Temple–Kato bounds from the top down for a quadratic-plus-quartic potential in two dimensions

A particle in two dimensions has H = −∇² + V with V = 2r⁴ + 4r² (ħ²/2m = 1). E₀ < E₁ < … are its levels among radial states. Starting from a crude lower bound on E₂, enclose E₁ and then E₀.

Bounds are rounded outwards (lower ones down, upper ones up), and energy variances are rounded up. Gaps and percentages come from the rounded numbers as printed.

Here ∇²ψ = ψ″ + ψ′/r, with weight r.

The harmonic potential V₀ = 9r² has levels eₙ = 3(4n + 2). Since
  V − V₀ + 25/8 = 2r⁴ − 5r² + 25/8 = 2(r² − 5/4)² ≥ 0
min–max gives E₂ ≥ 30 − 25/8 = 215/8.

Write η for a state's mean energy and σ² for its variance. For χ = (r² − 1/3)φ with φ = e^(−3r²/2), (H − 16)χ = (2r⁶ − 17r⁴/3 + 11r²/3 − 2/3)φ. Averaging over the normalized φ², ⟨rⁿ⁺²⟩/⟨rⁿ⟩ = (n + 2)/6, so ⟨r²⟩ = 1/3, ⟨r⁴⟩ = 2/9, ⟨r⁶⟩ = 2/9, ⟨r⁸⟩ = 8/27, ⟨r¹⁰⟩ = 40/81 and ⟨r¹²⟩ = 80/81. Then
  ‖χ‖² = ⟨r⁴ − 2r²/3 + 1/9⟩ = 2/9 − 2/9 + 1/9 = 1/9
  (χ, (H − 16)χ) = ⟨2r⁸ − 19r⁶/3 + 50r⁴/9 − 17r²/9 + 2/9⟩ = 16/27 − 38/27 + 100/81 − 17/27 + 2/9 = 1/81
  ‖(H − 16)χ‖² = ⟨4r¹² − 68r¹⁰/3 + 421r⁸/9 − 398r⁶/9 + 21r⁴ − 44r²/9 + 4/9⟩ = 320/81 − 2720/243 + 3368/243 − 796/81 + 14/3 − 44/27 + 4/9 = 22/81
so η₁ = 16 + (1/81)/(1/9) = 145/9 and σ₁² = (22/81)/(1/9) − (1/9)² = 197/81. As (H − E₁)(H − 215/8) ≥ 0, E₁ ≥ 145/9 − (197/81)/(215/8 − 145/9) = 12311/775 > 15.88516.

Now E₁ ≥ 31/2 serves in Temple's inequality for the lowest level. For ψ = (1 + 7r²/12)φ with φ = e^(−7r²/4), (H − 5)ψ = (7r⁶/6 − 45r⁴/16 + 13r²/12 − 1/3)φ. Averaging over the normalized φ², ⟨rⁿ⁺²⟩/⟨rⁿ⟩ = (n + 2)/7, so ⟨r²⟩ = 2/7, ⟨r⁴⟩ = 8/49, ⟨r⁶⟩ = 48/343, ⟨r⁸⟩ = 384/2401, ⟨r¹⁰⟩ = 3840/16807 and ⟨r¹²⟩ = 46080/117649. Then
  ‖ψ‖² = ⟨49r⁴/144 + 7r²/6 + 1⟩ = 1/18 + 1/3 + 1 = 25/18
  (ψ, (H − 5)ψ) = ⟨49r⁸/72 − 91r⁶/192 − 157r⁴/72 + 8r²/9 − 1/3⟩ = 16/147 − 13/196 − 157/441 + 16/63 − 1/3 = −11/28
  ‖(H − 5)ψ‖² = ⟨49r¹²/36 − 105r¹⁰/16 + 24049r⁸/2304 − 1979r⁶/288 + 439r⁴/144 − 13r²/18 + 1/9⟩ = 1280/2401 − 3600/2401 + 24049/14406 − 1979/2058 + 439/882 − 13/63 + 1/9 = 127/882
so η = 5 + (−11/28)/(25/18) = 1651/350 and σ² = (127/882)/(25/18) − (99/350)² < 0.0237. Thus E₀ ≥ 1651/350 − 0.0237/(31/2 − 1651/350) > 4.71494.

Since E₀ ≤ 1651/350, also (H − 1651/350)(H − E₁) ≥ 0, and χ gives Kato's E₁ ≤ 145/9 + (197/81)/(145/9 − 1651/350) < 16.32457.

So 4.71494 ≤ E₀ ≤ 4.71715, a gap of 0.047% of the zero-point energy. Numerically (uncertified) E₀ ≈ 4.716285. On the same scale the lower bound misses it by 0.029%, and the upper by 0.018%. The interval 15.88516 ≤ E₁ ≤ 16.32457, around the numerical 16.103703, is 3.9% of the numerical spacing.